Anticommuting sets for seven Pauli strings on two qubits

Each site has a spin ½ with Pauli matrices X, Y, Z, and a string is a product of these. Enclose the lowest eigenvalue E₀ of
  (a) H = −Z₁ − 3Y₁ − 3X₁X₂ + 3Y₁X₂ + 2Z₁Z₂ − 2Y₁Z₂ + 2X₁Y₂
  (b) H = 2Z₁ − 4Y₁ + 2X₁X₂ − 3Y₁X₂ − 3Z₁Z₂ − 2Y₁Z₂ − 3X₁Y₂
  (c) H = 2Z₁ − 3Y₁ + 3X₁X₂ + Y₁X₂ + 3Z₁Z₂ − Y₁Z₂ − X₁Y₂

Bounds are rounded outwards (lower ones down, upper ones up). Percentages come from the rounded numbers as printed.

(a) Giving each term its own lowest eigenvalue, E₀ ≥ −16. These terms anticommute:
  Z₁ with Y₁, X₁X₂, Y₁X₂, Y₁Z₂, X₁Y₂
  Y₁ with X₁X₂, Z₁Z₂, X₁Y₂
  X₁X₂ with Y₁X₂, X₁Y₂
  Y₁X₂ with Y₁Z₂
  Z₁Z₂ with Y₁Z₂
A sum Σ aP of mutually anticommuting strings squares to Σ a², so it is at least −√(Σ a²). Splitting the terms into such groups,
  −Z₁ − 3Y₁ − 3X₁X₂ + 2X₁Y₂ ≥ −√(1 + 9 + 9 + 4) = −√23
  3Y₁X₂ − 2Y₁Z₂ ≥ −√(9 + 4) = −√13
  2Z₁Z₂ ≥ −2
and E₀ ≥ −2 − √13 − √23 ≥ −10.4014.

Putting a = ⟨P⟩ gives Σ⟨P⟩² ≤ 1 on any such set. These inequalities can be added with weights, even where the sets overlap. The weighted sets
  1 × {Z₁, X₁X₂, Y₁X₂}
  1 × {Y₁, Z₁Z₂}
  2 × {Z₁, Y₁X₂, Y₁Z₂}
  1 × {Z₁Z₂, Y₁Z₂}
  3 × {Z₁, Y₁, X₁X₂, X₁Y₂}
add up to 6⟨Z₁⟩² + 4⟨Y₁⟩² + 4⟨X₁X₂⟩² + 3⟨Y₁X₂⟩² + 2⟨Z₁Z₂⟩² + 3⟨Y₁Z₂⟩² + 3⟨X₁Y₂⟩² ≤ 8. By Cauchy–Schwarz, with each squared coupling divided by its coefficient in that sum,
  ⟨H⟩² ≤ 8·(1/6 + 9/4 + 9/4 + 9/3 + 4/2 + 4/3 + 4/3) = 296/3,
so E₀ ≥ −9.9332.

For an upper bound, take the state (unnormalized, with Z = 1 on ↑):
  −6i|↑↑⟩ + (4 + 2i)|↑↓⟩ + 7|↓↑⟩ + (−3 − i)|↓↓⟩ on sites 1 and 2, with ⟨Y₁⟩ = 88/115, ⟨Z₁⟩ = −3/115, ⟨X₁X₂⟩ = 68/115, ⟨X₁Y₂⟩ = −8/115, ⟨Y₁X₂⟩ = −64/115, ⟨Y₁Z₂⟩ = 16/23, ⟨Z₁Z₂⟩ = −1/5
This gives ⟨H⟩ = 3/115 − 3·(88/115) − 3·(68/115) + 3·(−64/115) + 2·(−1/5) − 2·(16/23) + 2·(−8/115) = −879/115 ≤ −7.6434.

Hence −9.9332 ≤ E₀ ≤ −7.6434, a gap of 30% of the trial energy's depth below the spectrum's mean (at 0). Numerically (uncertified) E₀ ≈ −7.6717, so the lower bound has 99% of the slack. In the numerical ground state the sets have Σ⟨P⟩² ≈ 0.72, 0.59, 0.79, 0.48, 0.95. Equality in the bound would need, among other things, ⟨Z₁Z₂⟩ ≈ −0.81, ⟨X₁Y₂⟩ ≈ −0.54 and ⟨Y₁X₂⟩ ≈ −0.81, where that state has −0.15, −0.08 and −0.58.

(b) Term by term, E₀ ≥ −19. Grouping the terms,
  2Z₁ − 4Y₁ + 2X₁X₂ − 3X₁Y₂ ≥ −√(4 + 16 + 4 + 9) = −√33
  −3Z₁Z₂ − 2Y₁Z₂ ≥ −√(9 + 4) = −√13
  −3Y₁X₂ ≥ −3
and E₀ ≥ −3 − √13 − √33 ≥ −12.3502.

The weighted sets
  4 × {Y₁, Z₁Z₂}
  4 × {Z₁, Y₁X₂, Y₁Z₂}
  5 × {Z₁, Y₁, X₁X₂, X₁Y₂}
add up to 9⟨Z₁⟩² + 9⟨Y₁⟩² + 5⟨X₁X₂⟩² + 4⟨Y₁X₂⟩² + 4⟨Z₁Z₂⟩² + 4⟨Y₁Z₂⟩² + 5⟨X₁Y₂⟩² ≤ 13. By Cauchy–Schwarz,
  ⟨H⟩² ≤ 13·(4/9 + 16/9 + 4/5 + 9/4 + 9/4 + 4/4 + 9/5) = 12077/90,
so E₀ ≥ −11.5840.

For an upper bound, take the state:
  (2 + 6i)|↑↑⟩ + i|↑↓⟩ + (−3 + i)|↓↑⟩ − 7|↓↓⟩ on sites 1 and 2, with ⟨Y₁⟩ = 27/50, ⟨Z₁⟩ = −9/50, ⟨X₁X₂⟩ = −13/50, ⟨X₁Y₂⟩ = ⟨Z₁Z₂⟩ = 39/50, ⟨Y₁X₂⟩ = 9/10, ⟨Y₁Z₂⟩ = 13/50
This gives ⟨H⟩ = 2·(−9/50) − 4·(27/50) + 2·(−13/50) − 3·(9/10) − 3·(39/50) − 2·(13/50) − 3·(39/50) = −10.94.

Hence −11.5840 ≤ E₀ ≤ −10.94, a gap of 5.9% of the trial energy's depth below the spectrum's mean (at 0). Numerically E₀ ≈ −10.9761, so the lower bound has 94% of the slack. In the ground state the sets have Σ⟨P⟩² ≈ 0.87, 0.93, 1.00. Equality in the bound would need, among other things, ⟨Y₁Z₂⟩ ≈ 0.56, ⟨X₁X₂⟩ ≈ −0.45 and ⟨Z₁Z₂⟩ ≈ 0.84, where that state has 0.30, −0.28 and 0.78.

(c) Term by term, E₀ ≥ −14. Grouping the terms,
  2Z₁ − 3Y₁ + 3X₁X₂ − X₁Y₂ ≥ −√(4 + 9 + 9 + 1) = −√23
  3Z₁Z₂ − Y₁Z₂ ≥ −√(9 + 1) = −√10
  Y₁X₂ ≥ −1
and E₀ ≥ −1 − √10 − √23 ≥ −8.9582.

The weighted sets
  3 × {Z₁, X₁X₂, Y₁X₂}
  4 × {Y₁, Z₁Z₂}
  3 × {Z₁Z₂, Y₁Z₂}
  6 × {Z₁, Y₁, X₁X₂, X₁Y₂}
add up to 9⟨Z₁⟩² + 10⟨Y₁⟩² + 9⟨X₁X₂⟩² + 3⟨Y₁X₂⟩² + 7⟨Z₁Z₂⟩² + 3⟨Y₁Z₂⟩² + 6⟨X₁Y₂⟩² ≤ 16. By Cauchy–Schwarz,
  ⟨H⟩² ≤ 16·(4/9 + 9/10 + 9/9 + 1/3 + 9/7 + 1/3 + 1/6) = 22496/315,
so E₀ ≥ −8.4508.

For an upper bound, take the state:
  −2i|↑↑⟩ + (−3 + 2i)|↑↓⟩ + 7|↓↑⟩ − |↓↓⟩ on sites 1 and 2, with ⟨Y₁⟩ = 32/67, ⟨Z₁⟩ = −33/67, ⟨X₁X₂⟩ = −42/67, ⟨X₁Y₂⟩ = ⟨Y₁Z₂⟩ = 24/67, ⟨Y₁X₂⟩ = −32/67, ⟨Z₁Z₂⟩ = −57/67
This gives ⟨H⟩ = 2·(−33/67) − 3·(32/67) + 3·(−42/67) − 32/67 + 3·(−57/67) − 24/67 − 24/67 = −539/67 ≤ −8.0447.

Hence −8.4508 ≤ E₀ ≤ −8.0447, a gap of 5.0% of the trial energy's depth below the spectrum's mean (at 0). Numerically E₀ ≈ −8.0952, so the lower bound has 88% of the slack. In the ground state the sets have Σ⟨P⟩² ≈ 0.83, 0.96, 0.91, 1.00. Equality in the bound would need, among other things, ⟨Y₁⟩ ≈ 0.57, ⟨Y₁Z₂⟩ ≈ 0.63 and ⟨Y₁X₂⟩ ≈ −0.63, where that state has 0.48, 0.42 and −0.47.